Magnetization steps of spins 1 on a pentagonal trapezohedron

All 12 sites have spin s = 1. H = Σ J Sᵢ·Sⱼ over 20 bonds:
J = 1 on the path 1–2–…–10, 1–10, 1–11, 2–12, 3–11, 4–12, 5–11, 6–12, 7–11, 8–12, 9–11, 10–12
Bound the lowest energy E(S) of each total spin. With M the total Sᶻ, which M are provably the ground state's in H − hM?

Bounds on E(S) are rounded outwards (lower ones down, upper ones up), and the largest ε is rounded up. Gaps, steps and percentages come from the printed numbers.

The polarized state has E(12) = 20×1 = 20. A magnon Σ uᵢS⁻ᵢ lowers this by ε if εuᵢ = Σⱼ J sⱼ(uᵢ − uⱼ). Here Σⱼ J sⱼ is 3 on {1…10} and 5 on {11,12}, which leads to ε(ε − 6)(ε² − 5ε + 5)²(ε² − 7ε + 11)²(ε² − 10ε + 20) = 0. The largest ε is the top root of ε² − 10ε + 20, just under 7.2361. With each spin split into 2s spins 1/2, magnons are bosons whose hard cores and SᶻSᶻ repulsion (J > 0) only raise the energy, so E(12 − k) ≥ 20 − 7.2361k, and ε is the saturation field.

For S = 8, split H − 5.625M into solvable pieces and their symmetry images, whose minima add up to a lower bound. S(A) sums the spins on the sites A, and a ⊗ b → c gives the sizes of two spins and of their sum. M′ is a piece's own M:
  0.75 S₁·S₂ − 1.5M′ is least at 1 ⊗ 1 → 1: 0.75×(−1) − 1.5×1 = −2.25; likewise S₁·S₁₀, S₂·S₃, S₃·S₄, S₄·S₅, S₅·S₆, S₆·S₇, S₇·S₈, S₈·S₉ and S₉·S₁₀
  0.375 S₁₁·S(1,5) − 0.75M′ is least at 1 ⊗ 2 → 1: 0.375×(−3) − 0.75×1 = −1.875 [10 images]
  0.125 S(1,3)·S(2,11) − 0.375M′ is least at 2 ⊗ 2 → 2: 0.125×(−3) − 0.375×2 = −1.125 [10 images]
Bonds in several pieces get their full J: 0.75 + 2×0.125 = 1 on 1–2; 2×0.375 + 2×0.125 = 1 on 1–11 (and bonds equivalent by symmetry). The pieces' fields total 2×1.5 + 2×0.75 + 3×0.375 = 5.625 on 1…10; 5×0.75 + 5×0.375 = 5.625 on 11, 12. The sum is −10×2.25 − 10×1.875 − 10×1.125 = −52.5, so at M = S, E(S) ≥ −52.5 + 5.625S.

A moment bound minimizes ⟨H⟩ requiring only ⟨O†O⟩ ≥ 0 for spin polynomials O of a given degree (at degree 3, scalars and vectors on connected sites), and that S² acts as S(S+1) in the moments used. From degree 2 it also uses two facts about a sector's lowest state: ⟨[H, Sᵢ·Sⱼ×Sₖ]⟩ = 0, and ⟨[O, [H, O]]⟩ ≥ 0 for O = Σ c Sᵢ·Sⱼ. At S = 8 the sizes are 8 (<0.1 s), 155 (0.2 s) and 857 (2 s) moments. Certified bounds on E(S), with the pieces retuned for each S:
S | multiplets | magnons ≥ | pieces ≥ | degree 1 ≥ | degree 2 ≥ | degree 3 ≥ | trial ≤
11 | 11 | 12.763 | 12.727 | −5.493 | 12.561 | 12.763 | 12.764
10 | 66 | 5.527 | 5.454 | −11.507 | 5.824 | 6.080 | 6.096
9 | 274 | −1.709 | −1.667 | −16.869 | −0.186 | 0.092 | 0.142
8 | 869 | −8.945 | −7.500 | −21.614 | −5.411 | −5.153 | −5.097
7 | 2211 | −16.181 | −13.125 | −25.776 | −9.874 | −9.617 | −9.537
6 | 4642 | −23.417 | −17.334 | −29.379 | −13.691 | −13.442 | −13.353
5 | 8162 | −30.653 | −20.667 | −32.440 | −16.919 | −16.690 | −16.604
4 | 12,078 | −37.889 | −23.500 | −34.974 | −19.588 | −19.389 | −19.311
3 | 14,938 | −45.125 | −25.667 | −36.991 | −21.711 | −21.549 | −21.482
2 | 15,026 | −52.361 | −26.000 | −38.498 | −23.296 | −23.171 | −23.118
1 | 11,298 | −59.598 | −26.000 | −39.500 | −24.342 | −24.250 | −24.214
0 | 4213 | −66.834 | −26.000 | −40.001 | −24.854 | −24.777 | −24.764

Relative to the spectrum's width, about 20 + 24.764 = 44.764, the worst gaps to the trial energies are 94% for magnons (at S = 0), 9.4% for pieces (at S = 4), 41% for degree 1 (at S = 11), 0.76% for degree 2 (at S = 6) and 0.20% for degree 3 (at S = 6).

M = S is lowest wherever its trial energy − hS is below the lower bound − hS′ of every other spin S′. That proves these steps below saturation:
  M = 0 between h = 0 and −24.25 + 24.764 = 0.514
  M = 1 between h = −24.214 + 24.777 = 0.563 and −23.171 + 24.214 = 1.043
  M = 2 between h = −23.118 + 24.25 = 1.132 and −21.549 + 23.118 = 1.569
  M = 3 between h = −21.482 + 23.171 = 1.689 and −19.389 + 21.482 = 2.093
  M = 4 between h = −19.311 + 21.549 = 2.238 and −16.69 + 19.311 = 2.621
  M = 5 between h = −16.604 + 19.389 = 2.785 and −13.442 + 16.604 = 3.162
  M = 6 between h = −13.353 + 16.69 = 3.337 and −9.617 + 13.353 = 3.736
  M = 7 between h = −9.537 + 13.442 = 3.905 and −5.153 + 9.537 = 4.384
  M = 8 between h = −5.097 + 9.617 = 4.52 and 0.092 + 5.097 = 5.189
  M = 9 between h = 0.142 + 5.153 = 5.295 and 6.08 − 0.142 = 5.938
  M = 10 between h = 6.096 − 0.092 = 6.004 and 12.763 − 6.096 = 6.667
  M = 11 between h = 12.764 − 6.08 = 6.684 and 20 − 12.764 = 7.236
The widest of these, at 2/3 of the full M, spans 9.2% of the saturation field. The graph is bipartite, so Lieb–Mattis gives S = 0 at h = 0 without any numerics.